3-state Potts model on the centred rectangular lattice, with J₁, J₂, J₃, J₄ and J₆

The infinite centred rectangular lattice consists of the integer points (x, y) with x + y even, with metric R² = x² + 2y². Each site has one of 3 colours s, and H = Σ J δ(sᵢ, sⱼ), counting each pair once, with couplings labelled by symmetry class.

class | R² | example | pairs per site
1 | 3 | (0,0) to (1,1) | 2
2 | 4 | (0,0) to (2,0) | 1
3 | 8 | (0,0) to (0,2) | 1
4 | 11 | (0,0) to (3,1) | 2
6 | 16 | (0,0) to (4,0) | 1

Bound the ground-state energy per site, E₀, for (J₁, J₂, J₃, J₄, J₆) = (6, 1, 4, −1, 2), (5, 5, 2, 1, 2), (5, 2, 2, 1, 2), (10, 1, 1, 2, 1), (4, −1, −1, 1, 1) and (10, 7, 7, 6, 5).

With spatial averages P = ⟨δ(sᵢ, sⱼ)⟩, the energy per site is E = 2J₁P₁ + J₂P₂ + J₃P₃ + 2J₄P₄ + J₆P₆. An inequality that holds in every state of a small cluster can be averaged over all the cluster's symmetry images. That makes it a linear constraint on these moments in any configuration, periodic or not. Below, a, b, c, … are the values on a cluster's sites, in order, and brackets give the classes of their pairs. Each step adds a constraint that the last optimum violates, and minimizes E again. The steps were picked from a wider search, with the final certificate known.

For (6, 1, 4, −1, 2), E = 12P₁ + P₂ + 4P₃ − 2P₄ + 2P₆. Term by term, E ≥ −2 at the moments (P₁, P₂, P₃, P₄, P₆) = (0, 0, 0, 1, 0).
On the triangle a (0,0), b (3,1), c (0,2) [ac in class 3; ab, bc in 4], weights 1, −1, 1 give ⟨Σ N²⟩ = 3 + 2P₃ − 4P₄ ≥ 1, or L₁ = 1 + P₃ − 2P₄ ≥ 0. Here N is the total weight of the sites of one colour, and 3 integers with a given sum have the least Σ N² when as equal as possible. It was −1 at the last optimum; now linear programming gives E ≥ −1 at (0, 0, 0, 1/2, 0).
On the rhombus a (1,−1), b (0,0), c (2,0), d (1,1) [ab, ac, bd, cd in 1; bc in 2; ad in 3], unit weights give ⟨Σ N²⟩ = 4 + 8P₁ + 2P₂ + 2P₃ ≥ 4+1+1, or L₂ = −1 + 4P₁ + P₂ + P₃ ≥ 0. It was −1; now E ≥ 0 at (0, 1, 0, 1/2, 0).
On (−2,0), (0,0), (2,0) [ab, bc in 2; ac in 6], weights 1, −1, 1 give ⟨Σ N²⟩ = 3 − 4P₂ + 2P₆ ≥ 1, or L₃ = 1 − 2P₂ + P₆ ≥ 0. It was −1; now E ≥ 1 at (0, 1/2, 1/2, 3/4, 0).
On a (0,0), b (1,1), c (3,1), d (0,2) [ab, bd in 1; bc in 2; ad in 3; ac, cd in 4], weights 1, 1, −1, 1 give ⟨Σ N²⟩ = 4 + 4P₁ − 2P₂ + 2P₃ − 4P₄ ≥ 1+1, or L₄ = 1 + 2P₁ − P₂ + P₃ − 2P₄ ≥ 0. It was −1/2; now E ≥ 5/4 at (1/8, 1/2, 0, 3/8, 0).
The certificate is E − 5/4 = (5/2)L₂ + (1/4)L₃ + L₄ + (1/2)P₃ + (7/4)P₆, in which no term is negative. From above, a search of periodic cells suggests colour 1 where x + 2y ≡ 0, 2, 5, 7 mod 12; colour 2 for 4, 6, 9, 11; otherwise colour 3 (12-site cell). Per cell 3 of 24, 6 of 12, 0 of 12, 9 of 24 and 0 of 12 pairs are alike, which matches the optimum, so E₀ = 5/4.
Relative to the ordering energy (a uniformly random configuration’s energy minus this one’s), 17/3 − 5/4 = 53/12, the gap went 74%, 51%, 28%, 5.7%, 0, and dropping one constraint reopens it to 51% (L₂), 5.7% (L₃) or 5.7% (L₄). For general couplings the multipliers are (J₁ + J₄)/2 on L₂, (J₁ − 2J₂ + 3J₄)/4 on L₃, −J₄ on L₄, (2J₃ + J₄ − J₁)/2 on P₃ and (2J₂ + 4J₆ − J₁ − 3J₄)/4 on P₆. Varying J₆ alone, the proof holds for J₆ ≥ 1/4. Below 1/4 the structure is beaten by colour 1 where y ≡ 0 mod 3; colour 2 for 2; otherwise colour 3 (3-site cell), with moments (0, 1, 0, 0, 1).

For (5, 5, 2, 1, 2), E = 10P₁ + 5P₂ + 2P₃ + 2P₄ + 2P₆. With L₁ to L₄, E ≥ 2 at (0, 0, 1, 0, 0).
On a (−2,0), b (0,0), c (2,0), d (1,1) [bd, cd in 1; ab, bc in 2; ad in 4; ac in 6], unit weights give ⟨Σ N²⟩ = 4 + 4P₁ + 4P₂ + 2P₄ + 2P₆ ≥ 4+1+1, or L₅ = −1 + 2P₁ + 2P₂ + P₄ + P₆ ≥ 0. It was −1; now E ≥ 10/3 at (1/6, 1/3, 0, 0, 0).
On a (1,−1), b (0,0), c (4,0), d (1,1) [ab, bd in 1; ad in 3; ac, cd in 4; bc in 6], unit weights give ⟨Σ N²⟩ = 4 + 4P₁ + 2P₃ + 4P₄ + 2P₆ ≥ 4+1+1, or L₆ = −1 + 2P₁ + P₃ + 2P₄ + P₆ ≥ 0. It was −2/3; now E ≥ 24/7 at (3/14, 1/7, 0, 2/7, 0).
On a (1,−1), b (−2,0), c (0,0), d (2,0), e (1,1) [ac, ad, ce, de in 1; bc, cd in 2; ae in 3; ab, be in 4; bd in 6], unit weights give ⟨Σ N²⟩ = 5 + 8P₁ + 4P₂ + 2P₃ + 4P₄ + 2P₆ ≥ 4+4+1, or L₇ = −2 + 4P₁ + 2P₂ + P₃ + 2P₄ + P₆ ≥ 0. It was −2/7; now E ≥ 7/2 at (1/4, 0, 0, 1/2, 0).
The certificate is E − 7/2 = (3/2)L₂ + L₅ + (1/2)L₇ + (1/2)P₂ + (1/2)P₆. Take colour 1 where 2x + y ≡ 0, 1 mod 6; colour 2 for 2, 3; otherwise colour 3 (6-site cell). Per cell 3 of 12, 0 of 6, 0 of 6, 6 of 12 and 0 of 6 pairs are alike, which matches the optimum, so E₀ = 7/2.
Relative to the ordering energy, 7 − 7/2 = 7/2, the gap went 43%, 4.8%, 2.0%, 0, and dropping one constraint reopens it to 24% (L₂), 14% (L₅) or 2.0% (L₇). The simpler choice of colour 1 where x ≡ 0 mod 3; colour 2 for 2; otherwise colour 3 (3-site cell) has moments (0, 0, 1, 1, 0), so the certificate's nonzero term is L₇ = 1, and it lies (1/2)·1 = 1/2 above the lower bound.

For (5, 2, 2, 1, 2), E = 10P₁ + 2P₂ + 2P₃ + 2P₄ + 2P₆. With L₁ to L₇, E ≥ 5/2 at (0, 1/2, 1/2, 1/4, 0).
The certificate is E − 5/2 = L₂ + (1/2)L₃ + L₇ + 2P₁ + (1/2)P₆. Take colour 1 where 5x − y ≡ 0, 2 mod 12; colour 2 for 8, 10; otherwise colour 3 (6-site cell). Per cell 0 of 12, 3 of 6, 3 of 6, 3 of 12 and 0 of 6 pairs are alike, which matches the optimum, so E₀ = 5/2.
Relative to the ordering energy, 6 − 5/2 = 7/2, dropping one constraint reopens the gap to 7.1% (L₂) or 2.9% (L₇). Dropping just L₃ costs nothing. As P₄ = 1/4 − (1/2)L₂ + (1/4)L₃ + (1/2)L₇ − (3/4)P₆, any configuration within ε of E₀ has 1/4 − (3/2)ε ≤ P₄ ≤ 1/4 + (1/2)ε.

For (10, 1, 1, 2, 1), E = 20P₁ + P₂ + P₃ + 4P₄ + P₆. With L₁ to L₇, E ≥ 3/2 at (0, 1/2, 1/2, 0, 1/2).
On a (−2,0), b (0,0), c (2,0), d (−1,1), e (1,1), with [ab] for δ(a, b), add these lines, whose means follow the arrows:
  2([ad] + [bd] + [be] + [ce]) → 8P₁
  2[de] + [ab] + [bc] → 4P₂
  2([ae] + [cd]) → 4P₄
  [ac] → P₆
Over 3⁵ states the least sum is 3, so L₈ = −3 + 8P₁ + 4P₂ + 4P₄ + P₆ ≥ 0. It was −1/2; now E ≥ 8/5 at (0, 3/5, 2/5, 0, 3/5).
On a (1,−1), b (−2,0), c (0,0), d (2,0), e (1,1), add:
  2([ac] + [ad] + [ce] + [de]) → 8P₁
  [bc] + [cd] → 2P₂
  2[ae] → 2P₃
  2([ab] + [be]) → 4P₄
  [bd] → P₆
Over 3⁵ states the least sum is 3, so L₉ = −3 + 8P₁ + 2P₂ + 2P₃ + 4P₄ + P₆ ≥ 0. It was −2/5; now E ≥ 5/3 at (0, 2/3, 2/3, 0, 1/3).
On a (1,−1), b (0,0), c (2,0), d (−1,1), e (3,1), f (0,2), add:
  4([bd] + [ce] + [df]) → 12P₁
  2[bc] → 2P₂
  2[bf] → 2P₃
  4([be] + [cd] + [ef]) → 12P₄
  5[de] → 5P₆
  2[cf] − ([ad] + [ae]) → 0, in a further class 5, with R² = 12
Over 3⁶ states the least sum is 5, so L₁₀ = −5 + 12P₁ + 2P₂ + 2P₃ + 12P₄ + 5P₆ ≥ 0. It was −2/3; now E ≥ 7/4 at (0, 5/8, 5/8, 0, 1/2).
The certificate is E − 7/4 = (3/8)L₉ + (1/8)L₁₀ + (31/2)P₁ + P₄. Take colour 1 where x + 2y ≡ 0, 2 mod 8; colour 2 for 4, 6; otherwise colour 3 (8-site cell). Per cell 0 of 16, 6 of 8, 4 of 8, 0 of 16 and 4 of 8 pairs are alike, and the moments are (0, 3/4, 1/2, 0, 1/2), so E₀ = 7/4.
Relative to the ordering energy, 9 − 7/4 = 29/4, the gap went 3.4%, 2.1%, 1.1%, 0, and dropping one constraint reopens it to 2.1% (L₉) or 1.1% (L₁₀). The simpler choice of colour 1 where 5x − y ≡ 0, 2 mod 12; colour 2 for 8, 10; otherwise colour 3 (6-site cell) has moments (0, 1/2, 1/2, 1/4, 0), so the certificate's nonzero term is P₄ = 1/4, and it lies 1/4 above the lower bound.

For (4, −1, −1, 1, 1), E = 8P₁ − P₂ − P₃ + 2P₄ + P₆. With L₁ to L₁₀, E ≥ −4/3 at (0, 2/3, 1, 0, 1/3).
The certificate is E + 4/3 = (7/12)L₃ + (1/12)L₁₀ + 7P₁ + (7/6)(1 − P₃) + P₄. Take colour 1 where x ≡ 0, 2, 4 mod 9; colour 2 for 1, 6, 8; otherwise colour 3 (9-site cell). Per cell 0 of 18, 6 of 9, 9 of 9, 0 of 18 and 3 of 9 pairs are alike, which matches the optimum, so E₀ = −4/3.
Relative to the ordering energy, 3 + 4/3 = 13/3, dropping one constraint reopens the gap to 12% (L₃). Dropping just L₁₀ costs nothing. For general couplings the multipliers are (2J₆ − 5J₂)/12 on L₃, (J₂ + 2J₆)/12 on L₁₀, 2J₁ − J₂ − 2J₆ on P₁, (J₂ − 6J₃ + 2J₆)/6 on (1 − P₃) and 2J₄ − J₂ − 2J₆ on P₄. Varying J₂ alone, the proof holds for −2 ≤ J₂ ≤ 0. Below −2 the structure is beaten by colour 1 where x ≡ 0 mod 2; otherwise colour 2 (2-site cell), with moments (0, 1, 1, 0, 1).

For (10, 7, 7, 6, 5), E = 20P₁ + 7P₂ + 7P₃ + 12P₄ + 5P₆. With L₁ to L₁₀, E ≥ 37/4 at (1/4, 1/4, 0, 0, 1/2).
On the sites of L₄, unit weights give ⟨Σ N²⟩ = 4 + 4P₁ + 2P₂ + 2P₃ + 4P₄ ≥ 4+1+1, or L₁₁ = −1 + 2P₁ + P₂ + P₃ + 2P₄ ≥ 0. It was −1/4; now E ≥ 28/3 at (1/6, 1/3, 0, 1/6, 1/3).
On a (0,−2), b (2,−2), c (−1,−1), d (1,−1), e (3,−1), f (0,0), g (2,0), k (−1,1), l (1,1), m (3,1), o (0,2), p (2,2), add:
  3([ac] + [ad] + [bd] + [be] + [cf] + [eg] + [fk] + [gm] + [ko] + [lo] + [lp] + [mp]) + 2([df] + [dg] + [fl] + [gl]) → 44P₁
  3([cd] + [de] + [fg] + [kl] + [lm]) + [ab] + [op] → 17P₂
  3([af] + [bg] + [fo] + [gp]) + 2([ck] + [em]) + [dl] → 17P₃
  3([ae] + [bc] + [cg] + [ef] + [fm] + [gk] + [kp] + [mo]) → 24P₄
  4([ce] + [km]) → 8P₆
  [ag] + [bf] + [fp] + [go] − ([cl] + [dk] + [dm] + [el]) → 0, in class 5
Over 3¹² states the least sum is 21, so L₁₂ = −21 + 44P₁ + 17P₂ + 17P₃ + 24P₄ + 8P₆ ≥ 0. It was −4/3; now E ≥ 48/5 at (1/10, 2/5, 1/5, 1/5, 1/5).
The certificate is E − 48/5 = (8/5)L₆ + (8/5)L₇ + (1/5)L₉ + (1/5)L₁₂. Take colour 1 where 2x + y ≡ 0, 2 mod 6; colour 2 for 1, 4; otherwise colour 3 (6-site cell). Per cell 2 of 12, 2 of 6, 2 of 6, 0 of 12 and 2 of 6 pairs are alike, and the moments are (1/6, 1/3, 1/3, 0, 1/3), so 48/5 ≤ E₀ ≤ 29/3. The gap, (1/5)·(1/3) = 1/15, comes from L₁₂ = 1/3. The search did not close it.
Relative to the ordering energy, 17 − 29/3 = 22/3, the gap went 5.7%, 4.5%, 0.91%, and dropping one constraint widens it to 5.5% (L₆), 4.5% (L₇), 1.5% (L₉) or 4.5% (L₁₂). The simpler choice of colour 1 where x − y ≡ 0 mod 3; colour 2 for 1; otherwise colour 3 (3-site cell) has moments (1/2, 0, 0, 0, 0), so the certificate's nonzero terms are L₉ = 1 and L₁₂ = 1, and it lies (1/5)·1 + (1/5)·1 = 2/5 above the lower bound.

The searches whose results were kept took 0.4 s.